A Peierls distortion of the extended Hubbard model of poly(vinylidene sulfide)

An infinite chain of C2H2S units is modelled by one π orbital on each of the sites A, B (carbon); C (sulfur). Each cell's bonds, with the far end's cell offset in brackets, are of two types:
  α: A–B, with t = 2.6
  β: A–C, C–A(1), with t = 1.7
Coordination numbers are 3 for A, 1 for B, and 2 for C.

  H = Σ_bonds [−t T_ij + V q_i q_j] + Σ_sites (U/2) q_i²,

with T_ij = Σ_σ (c†_iσ c_jσ + h.c.) and q_i = n_i − Z_i. Here V = 4 and U = 10; Z = 1 on A and B; Z = 2 on C. Energies are in eV. There are n = 4/3 electrons per site, or 4 per cell, and e is the ground-state energy per site. A static distortion multiplies t by 1 + u on A–C, and by 1 − u on C–A(1), at an elastic cost Ku² per site, with |u| ≤ 1. For which K does the minimum of Φ = e(u) + Ku² provably lie at u ≠ 0, and where?

Bounds on e, Φ and |u| are rounded outwards (lower ones down, upper ones up), and the limits on K down. Gaps come from the printed numbers.

Lower bounds come from Anderson's argument. In a symmetry-averaged state equivalent terms have equal means, so one cell of H − μ Σ q_i has the same mean as any cluster operator h with the same total coefficient for each type of term. That mean is at least the lowest level of h over all particle numbers. At u ≠ 0 only the symmetries that keep the distortion count, so some types split. The coefficients are optimized on the sites C0 A1 B1 C1, and then on C0 A1 B1 C1 A2 B2 C2, there with T_ij and S_i·S_j allowed on further pairs (S_i the spin at i), in 4 s a point. Sites are named by position, so B1 is site B of cell 1. Upper bounds are from matrix-product states of bond dimension up to 56. The gap between the two is given relative to the energy 1.2428 that the undistorted trial state gains over uncorrelated sites, filled at random so as to minimize just the on-site terms. These have energy 0.

At u = 0, with sites numbered from 1 as listed, the coefficients on four sites, at μ = −1.85, round to
  h = −2.6 T_23 − 3.4(T_12 + T_24)/2 + 5 q_2² + 5 q_3² + 5(q_1² + q_4²)/2 + 4 q_2 q_3 + 8(q_1 q_2 + q_2 q_4)/2 + 1.85 q_2 + 1.85 q_3 + 1.85(q_1 + q_4)/2.
With 0, 1, 2, … electrons the lowest levels are about 42.60, 18.62, 3.69, 0.01, −3.00, −3.862, −3.862, 3.98, 17.70. The proved minimum gives e ≥ −3.8624/3 ≥ −1.2875. A separate certificate, not shown, has less rounded coefficients, and its own minimum over all particle numbers gives −1.2873.

At u = 0.5, the coefficients on four sites, at μ = −1.5, round to
  h = −2.6 T_23 − 2.55 T_24 − 0.85 T_12 + 5 q_2² + 5 q_3² + 1.56 q_1² + 3.44 q_4² + 4 q_2 q_3 + 4 q_2 q_4 + 4 q_1 q_2 + 1.5 q_2 + 1.5 q_3 + 0.75 q_1 + 0.75 q_4.
The levels are about 44.00, 19.47, 3.61, −1.40, −2.96, −3.988, −3.987, 3.58, 17.00. The proved minimum gives e ≥ −3.9878/3 ≥ −1.3293. A separate certificate with less rounded coefficients gives −1.3292.

The table's other lower bounds, including all those on 7 sites, come from separate certificates that are not shown. Unless stated otherwise, what follows uses the better lower bound in each row.
u | lower bound, 4 sites | lower bound, 7 sites | upper bound | gap
0 | −1.2873 | −1.2456 | −1.2428 | 0.23%
0.1 | −1.2887 | −1.2481 | – | –
0.2 | −1.2933 | −1.2552 | −1.2526 | 0.21%
0.3 | −1.3013 | −1.2672 | −1.2647 | 0.20%
0.4 | −1.3131 | −1.2836 | −1.2816 | 0.16%
0.5 | −1.3292 | −1.3046 | −1.3030 | 0.13%
0.6 | −1.3500 | −1.3300 | −1.3288 | 0.097%
0.8 | −1.4063 | −1.3935 | −1.3928 | 0.056%
1 | −1.4833 | −1.4725 | – | –

The lattice distorts if some trial state has Φ below the lower bound at u = 0:
  u = 0.2: (−1.2456 + 1.2526)/0.2² proves it for K < 0.175
  u = 0.3: (−1.2456 + 1.2647)/0.3² proves it for K < 0.212
  u = 0.4: (−1.2456 + 1.2816)/0.4² proves it for K < 0.225
  u = 0.5: (−1.2456 + 1.3030)/0.5² proves it for K < 0.229
  u = 0.6: (−1.2456 + 1.3288)/0.6² proves it for K < 0.231
  u = 0.8: (−1.2456 + 1.3928)/0.8² proves it for K < 0.230
So u ≠ 0 for every K < 0.231. The bound from four sites would reach K < 0.164. If the trial energy at u = 0 were exact, the limit would be 0.245.

A symmetry reverses u, and e is concave in u since H is linear in it. So between grid points e lies above the chords of the lower bounds. At K = 0.18 the best trial state has Φ ≤ −1.3928 + 0.18 × 0.8² ≤ −1.2776.
range of u | slope of the chord | Φ is at least | verdict
0 to 0.1 | −0.025 | −1.2465 | excluded
0.1 to 0.2 | −0.071 | −1.2481 | excluded
0.2 to 0.3 | −0.12 | −1.2510 | excluded
0.3 to 0.4 | −0.164 | −1.2548 | excluded
0.4 to 0.5 | −0.21 | −1.2596 | excluded
0.5 to 0.6 | −0.254 | −1.2652 | excluded
0.6 to 0.8 | −0.3175 | −1.2783 | possible
0.8 to 1 | −0.395 | −1.2925 | possible
Solving for the crossings, and rounding outwards, leaves 0.77 ≤ |u| ≤ 1.

At K = 0.13, u = 0.8 gives Φ ≤ −1.3096, which leaves 0.79 ≤ |u| ≤ 1. At K = 0.4, u = 0 gives Φ ≤ −1.2428, which leaves |u| ≤ 0.15. At K = 1, u = 0 gives Φ ≤ −1.2428, which leaves |u| ≤ 0.07.